Young-diagram inequalities for the SU(3) kagome strip

For each n ∈ ℤ, the sites aₙ, bₙ, cₙ, dₙ and fₙ have three states (colours), P swaps two sites, and

H = Σₙ [2 [P(aₙ, cₙ) + P(bₙ, cₙ) + P(cₙ, dₙ) + P(cₙ, fₙ) + P(aₙ, dₙ) + P(bₙ, fₙ)] + 3 [P(dₙ, aₙ₊₁) + P(fₙ, bₙ₊₁)]].

Bound the ground-state energy per cell, e, in exact rationals.

Bounds and percentage ranges are rounded outwards (lower ends down, upper ends up), but values after ≈ are rounded to the nearest. The gap and percentages come from the printed bounds.

Averaged over n, let x = ⟨P(aₙ, cₙ) + P(bₙ, cₙ) + P(cₙ, dₙ) + P(cₙ, fₙ)⟩/4, y = ⟨P(aₙ, dₙ) + P(bₙ, fₙ)⟩/2 and z = ⟨P(dₙ, aₙ₊₁) + P(fₙ, bₙ₊₁)⟩/2, so that e = 8x + 4y + 6z. A block here is two groups of sites, with one coupling inside each and one between them. The sum P(A) of all swaps in a group equals Σ(column − row) over the boxes of its Young diagram, which has at most three rows and is written by row lengths. The swaps across are P(A; B) = P(A ∪ B) − P(A) − P(B), and α⊗β → γ gives the diagrams of A, B and A ∪ B. A block's lowest level, averaged over its images under the lattice's symmetries, is a linear inequality on the means, and a linear program combines these.

Single bonds give x ≥ −1, y ≥ −1 and z ≥ −1, so e ≥ −8 − 4 − 6 = −18. Such blocks of three gain nothing in x, y and z alone.

Blocks of four sites:
- P(a₁, b₁, d₁; c₁) is least for [21]⊗[1] → [211], at −2 − 0 = −2, so x ≥ −2/3 (the last optimum had −1).
- P(a₁, c₁, a₂; d₁) is least for [21]⊗[1] → [211], at −2 − 0 = −2, so x + y + z ≥ −2 (was −3).
Then e = 4x + 4(x + y + z) + 2z ≥ −8/3 − 8 − 2 = −38/3 ≈ −12.6667. An optimal point is x = −2/3, y = −1/3, z = −1.

Blocks of five sites:
- P(a₁, b₁, d₁, f₁; c₁) is least for [22]⊗[1] → [221], at −2 − 0 = −2, tied with [31]⊗[1] → [311], so x ≥ −1/2 (was −2/3).
Then e = 4x + 4(x + y + z) + 2z ≥ −2 − 8 − 2 = −12. An optimal point is x = −1/2, y = −1/2, z = −1. Such blocks of six gain nothing in x, y and z alone.

Bring in the uncoupled p = ⟨P(cₙ, aₙ₊₁) + P(cₙ, bₙ₊₁) + P(dₙ, cₙ₊₁) + P(fₙ, cₙ₊₁)⟩/4 and q = ⟨P(aₙ, aₙ₊₁) + P(bₙ, bₙ₊₁) + P(dₙ, dₙ₊₁) + P(fₙ, fₙ₊₁)⟩/4, which must cancel in the end:
- P(a₁, c₁, d₁, a₂) is least in [211], at −1 − 2 + 1 = −2, so 2x + y + z + p + q ≥ −2.
- 2P(c₁, a₂; d₁) − P(c₁, a₂) is least for [11]⊗[1] → [111], at 2(−3 + 1) − (−1) = −3, tied with [2]⊗[1] → [21], so 2x + 2z − p ≥ −3.
- 2P(a₁, a₂; d₁) − P(a₁, a₂) is least for [11]⊗[1] → [111], at 2(−3 + 1) − (−1) = −3, tied with [2]⊗[1] → [21], so 2y + 2z − q ≥ −3.
Then e = 3x + (x + y + z) + (2x + y + z + p + q) + (2x + 2z − p) + (2y + 2z − q) ≥ −3/2 − 2 − 2 − 3 − 3 = −23/2 = −11.5. An optimal point is x = −1/2, y = −3/4, z = −3/4, p = 1/2, q = 0.

All two-group blocks of up to six among seven consecutive sites (ordered a₁, b₁, c₁, d₁, f₁, a₂, …), with 12 unknowns, stay at −23/2. The uncoupled p and q were picked with hindsight, by trying subsets of the means in this program's certificate.

From above, take products of antisymmetrized blocks. A swap is −1 inside one, and between blocks its mean is the chance of equal colours. Periods of 1 and 2 cells were searched.
- Single sites, repeated every cell: give colour 1 to a₁, b₁, colour 2 to c₁ and colour 3 to d₁, f₁. Then x = 0, y = 0 and z = 0, so e ≤ 0.
- Pairs, repeated every cell: antisymmetrize d₁a₂ in colours {1, 2} and f₁b₂ in colours {1, 2}; give colour 3 to c₁. Then x = 0, y = 1/2 and z = −1, so e ≤ −4.
- Up to three sites, repeated every two cells: antisymmetrize b₁c₁f₁ in a singlet, d₁a₂ in colours {1, 2}, b₂c₂f₂ in a singlet and d₂a₃ in colours {1, 3}. Then x = (−4×1 + 4×1/3)/8 = −1/3, y = (2×1/4 − 2×1)/4 = −3/8 and z = (−2×1 + 2×1/3)/4 = −1/3, so e ≤ −37/6 ≈ −6.1667.

Numerically, weighted clusters of 9 sites certify e ≥ −9.566 (0.2 s for the best cluster tried), and a matrix-product state of bond dimension 32 certifies e ≤ −8.518 (7 s). The gap between the rational bounds −23/2 and −37/6 is 5.33, about 37% of the best upper bound's depth below the infinite-temperature energy of 6. By the numerical bounds, the rational lower bound's own error is 36 to 56% of that gap.

The matrix-product state has x = −0.4375, y = −0.7074, z = −0.3648, p = 0.5408 and q = 0.2771 (uncertified). Its excess over −23/2, which includes its own error, is the sum of each inequality's slack times its multiplier:

inequality | slack | multiplier | product
x ≥ −1/2 | 0.0625 | 3 | 0.1875
x + y + z ≥ −2 | 0.4903 | 1 | 0.4903
2x + y + z + p + q ≥ −2 | 0.8707 | 1 | 0.8707
2x + 2z − p ≥ −3 | 0.8546 | 1 | 0.8546
2y + 2z − q ≥ −3 | 0.5785 | 1 | 0.5785

These products, from the rounded means, add up to 2.9816.

With coupling J on the z bonds, e = 8x + 4y + 2Jz. Leaving out the uncoupled pairs, the inequalities above give:

J | optimal x, y, z | e ≥
0 to 2 | −1/2, −1, −1/2 | −8 − J
2 to 8 | −1/2, −1/2, −1 | −6 − 2J